BHe⁶⁺ at a bond length of 5, 5gσ state: a lower bound for an excited state, by cutting at its nodes

An electron moves around two fixed nuclei on the z axis: A, of charge 5, at z = −2.5, and B, of charge 2, at z = 2.5. The boron nucleus is A, not B. The electron's distances are a from A and b from B. In atomic units, without the constant Coulomb energy between A and B,
  H = −∇²/2 + V, with V = −5/a − 2/b.
Use the prolate spheroidal coordinates λ = (a + b)/5 and μ = (a − b)/5, and let p = λ² − μ², so that λ ≥ 1, −1 ≤ μ ≤ 1 and V = 6μ/(5p) − 14λ/(5p). The eigenfunctions with angular momentum 0 about the axis can be taken to be a function of λ times a function of μ. E is the energy of the one with no nodes in λ and four nodes in μ, named here by its united-atom limit. Numerically, E ≈ −1.42430 (computed). The task is to prove E ≥ −1.426 without a basis set.

On functions of λ and μ, 12.5p(H + 1.426) acts as the sum of
  L = −(λ² − 1)∂²/∂λ² − 2λ∂/∂λ + 17.825λ² − 35λ and
  M = −(1 − μ²)∂²/∂μ² + 2μ∂/∂μ + 15μ − 17.825μ².
Let F be L's eigenvalue with no nodes, and G be M's with four nodes. If −1.426 is replaced by a higher energy, F + G falls, because p > 0, and it vanishes at E. So the claim is that F + G ≥ 0. Numerically F ≈ −12.6515 and G ≈ 12.6728, so the two lower bounds can afford to lose 0.0213 between them.

To bound an eigenvalue with n nodes, cut the range at any n points. Vanishing there is n conditions, so by the min–max principle the eigenvalue is at least the lowest of the pieces' own lowest eigenvalues, for functions that vanish at the cuts. Nothing is lost if the cuts are at the true nodes. By Barta's inequality, a piece's lowest eigenvalue is at least the infimum of w = Lφ/φ, or Mφ/φ, for any smooth φ that is positive inside it. Take φ to be exp(−S) times a factor that vanishes at the cuts, with separate coefficients in S on each piece. Each round works on one variable, and first tries moving its cuts, if any are free to move. If there are none, or that wins back too little of the loss, it adds a term instead. The terms to try are drawn at random from a short list, with some constants sized from the computed mean of λ. They are judged by the total over the pieces, since moving the cuts can share out a gain. Optimized values are only computed. The losses come from the printed numbers, as does the final percentage, which is rounded up.

λ needs no cut.
On λ ≥ 1, with φ = exp(−αλ),
  w = −α²(λ² − 1) + (2α − 35)λ + 17.825λ².
The best choice is α ≈ 2.36, for which inf w ≈ −13.13.

First cut μ at the nodes of the united atom's spherical harmonic, μ = −0.86, −0.34, 0.34 and 0.86.
On −1 ≤ μ ≤ −0.86, with φ = (−0.86 − μ) exp(−αμ),
  w = −α²(1 − μ²) + (15 − 2α)μ − 17.825μ² − 2α(1 − μ²)/(−0.86 − μ) − 2μ/(−0.86 − μ).
The best choice is α ≈ 3.30, for which inf w ≈ −11.9.
On −0.86 ≤ μ ≤ −0.34, with φ = (0.86 + μ)(−0.34 − μ) exp(−αμ),
  w = −α²(1 − μ²) + (15 − 2α)μ − 17.825μ² − (−2 + 2.4μ + 6μ²)/((0.86 + μ)(−0.34 − μ)) + 2α(1 − μ²)(−1.2 − 2μ)/((0.86 + μ)(−0.34 − μ)).
The best choice is α ≈ 2.30, for which inf w ≈ 2.3.
On −0.34 ≤ μ ≤ 0.34, with φ = (0.34 + μ)(0.34 − μ) exp(−αμ),
  w = −α²(1 − μ²) + (15 − 2α)μ − 17.825μ² − (6μ² − 2)/((0.34 + μ)(0.34 − μ)) − 4αμ(1 − μ²)/((0.34 + μ)(0.34 − μ)).
The best choice is α ≈ 0.329, for which inf w ≈ 17.2.
On 0.34 ≤ μ ≤ 0.86, with φ = (0.86 − μ)(μ − 0.34) exp(−αμ),
  w = −α²(1 − μ²) + (15 − 2α)μ − 17.825μ² − (−2 − 2.4μ + 6μ²)/((0.86 − μ)(μ − 0.34)) + 2α(1 − μ²)(1.2 − 2μ)/((0.86 − μ)(μ − 0.34)).
The best choice is α ≈ −1.79, for which inf w ≈ 21.6.
On 0.86 ≤ μ ≤ 1, with φ = (μ − 0.86) exp(−αμ),
  w = −α²(1 − μ²) + (15 − 2α)μ − 17.825μ² + 2α(1 − μ²)/(μ − 0.86) + 2μ/(μ − 0.86).
The best choice is α ≈ −3.08, for which inf w ≈ 17.5.

Round 1. The bounds lose 0.48 on F and 25 on G, so work on G. An attempt to move the cuts stalls far from equal bounds. The piece whose bound is furthest below its own computed level is −0.34 ≤ μ ≤ 0.34, where the best S is about 0.3μ, for which w is 84, 20, 17, 20 and 40 at μ = −0.31, −0.16, 0, 0.15 and 0.29. Try another term in S:
  term | inf w on each piece
  ln(2 − μ) | −11.5, 2.4, 18.9, 22.2, 17.6
  μ⁴ | −11.5, 2.3, 17.2, 22.1, 17.6
  μ⁶ | −11.5, 2.3, 17.2, 22.0, 17.6
  ln(1 + μ²) | −11.5, 2.4, 19.2, 22.2, 17.6
Keep ln(1 + μ²), which has the highest total, so that S = αμ + β ln(1 + μ²).

Round 2. The bounds lose 0.48 on F and 24 on G, so work on G. The lowest piece is −1 ≤ μ ≤ −0.86. A piece's level rises as it shrinks, so adjust the cuts numerically, towards equal bounds. Rounded, the new cuts are at μ = −0.936, −0.641, −0.024 and 0.805, and inf w on the pieces is 12.08, 12.04, 12.00, 12.05 and 11.99.

Round 3. The bounds lose 0.48 on F and 0.68 on G, so work on G. An attempt to move the cuts gains little. The piece whose bound is furthest below its own computed level is −0.641 ≤ μ ≤ −0.024, where the best S is about 1.685μ + 0.85 ln(1 + μ²), for which w is 52.67, 12.68, 12.40, 13.71 and 14.56 at μ = −0.61, −0.47, −0.33, −0.2 and −0.07. Try another term in S:
  term | inf w on each piece
  μ² | 12.24, 12.08, 13.27, 12.78, 12.01
  1/(2 − μ) | 12.24, 12.08, 12.90, 12.75, 12.01
  ln(2 + μ) | 12.24, 12.08, 13.30, 12.76, 12.01
Keep ln(2 + μ), which has the highest total, so that S = αμ + β ln(1 + μ²) + γ ln(2 + μ).

Round 4. The bounds lose 0.48 on F and 0.66 on G, so work on G. The lowest piece is 0.805 ≤ μ ≤ 1. A piece's level rises as it shrinks, so adjust the cuts numerically, towards equal bounds. Rounded, the new cuts are at μ = −0.9365, −0.6452, −0.0186 and 0.8127, and inf w on the pieces is 12.591, 12.584, 12.594, 12.591 and 12.591.

Round 5. The bounds lose 0.48 on F and 0.089 on G, so work on F. The best S is about 2.36λ, for which w is −12.57, −13.10, −12.46, −1.25 and 60.11 at λ = 1.02, 1.18, 1.47, 2.22 and 3.68. Try another term in S:
  term | inf w
  ln(λ) | −12.6855
  1/λ | −12.7373
  1/(2 + λ) | −12.6781
  λ² | not tried, as it would send w to −∞ for large λ
Keep 1/(2 + λ), so that S = αλ + β/(2 + λ).

Round 6. The bounds lose 0.027 on F and 0.089 on G, so work on G. An attempt to move the cuts gains little. The piece whose bound is furthest below its own computed level is −0.6452 ≤ μ ≤ −0.0186, where the best S is about 7.46682μ − 1.47 ln(1 + μ²) − 12 ln(2 + μ), for which w is 20.113, 12.596, 12.720, 12.631 and 15.813 at μ = −0.61, −0.48, −0.33, −0.19 and −0.07. Try another term in S:
  term | inf w on each piece
  ln(2 − μ) | 12.592, 12.584, 12.641, 12.598, 12.591
  μ⁶ | 12.592, 12.584, 12.799, 12.611, 12.591
  1/(2 + μ) | 12.592, 12.584, 12.800, 12.681, 12.591
Keep 1/(2 + μ), which has the highest total, so that S = αμ + β ln(1 + μ²) + γ ln(2 + μ) + δ/(2 + μ).

Round 7. The bounds lose 0.027 on F and 0.089 on G, so work on G. The lowest piece is −0.9365 ≤ μ ≤ −0.6452. A piece's level rises as it shrinks, so adjust the cuts numerically, towards equal bounds. Rounded, the new cuts are at μ = −0.93661, −0.64596, −0.01748 and 0.81368, and inf w on the pieces is 12.6695, 12.6673, 12.6684, 12.6683 and 12.6680.

Round 8. The bounds lose 0.027 on F and 0.0055 on G, so work on F. The best S is about 3.9643λ + 15.2/(2 + λ), for which w is −12.636, −12.678, −12.619, −12.465 and −12.661 at λ = 1.02, 1.18, 1.47, 2.22 and 3.68. Try another term in S:
  term | inf w
  ln(2 + λ) | −12.6544
  λ² | not tried, as it would send w to −∞ for large λ
  1/λ | −12.6521
  ln(1 + λ) | −12.6578
Keep 1/λ, so that S = αλ + β/(2 + λ) + γ/λ.

The bounds are now about −12.6521 and 12.6673, whose sum is safely positive. So it is enough to prove F ≥ −12.66 and G ≥ 12.66. On each piece, try subsets of the terms, and keep the fewest that leave room for rounding. Round their coefficients one at a time, optimizing the rest again. With these rounded coefficients, each piece's inequality is one for a polynomial on an interval, and is proved by Bernstein subdivision:
  λ ≥ 1: φ = exp(−S) with S = 3.912λ + 13.7/(2 + λ) + 0.13/λ gives w ≥ −12.66
  −1 ≤ μ ≤ −0.93661: φ = (−0.93661 − μ) exp(−S) with S = 81.27μ + 70 ln(1 + μ²) + 4.3/(2 + μ) gives w ≥ 12.66
  −0.93661 ≤ μ ≤ −0.64596: φ = (0.93661 + μ)(−0.64596 − μ) exp(−S) with S = 7.336μ + 2.87 ln(1 + μ²) + 0.32/(2 + μ) gives w ≥ 12.66
  −0.64596 ≤ μ ≤ −0.01748: φ = (0.64596 + μ)(−0.01748 − μ) exp(−S) with S = −23.3μ + 2.46 ln(1 + μ²) + 82.8 ln(2 + μ) + 66/(2 + μ) gives w ≥ 12.66
  −0.01748 ≤ μ ≤ 0.81368: φ = (0.81368 − μ)(0.01748 + μ) exp(−S) with S = −11.146μ − 0.155 ln(1 + μ²) + 49 ln(2 + μ) + 58/(2 + μ) gives w ≥ 12.66
  0.81368 ≤ μ ≤ 1: φ = (μ − 0.81368) exp(−S) with S = 3.921 ln(1 + μ²) − 38.9 ln(2 + μ) − 60/(2 + μ) gives w ≥ 12.66
Hence F + G ≥ 0, and E ≥ −1.426, which is within 0.12% of the computed E.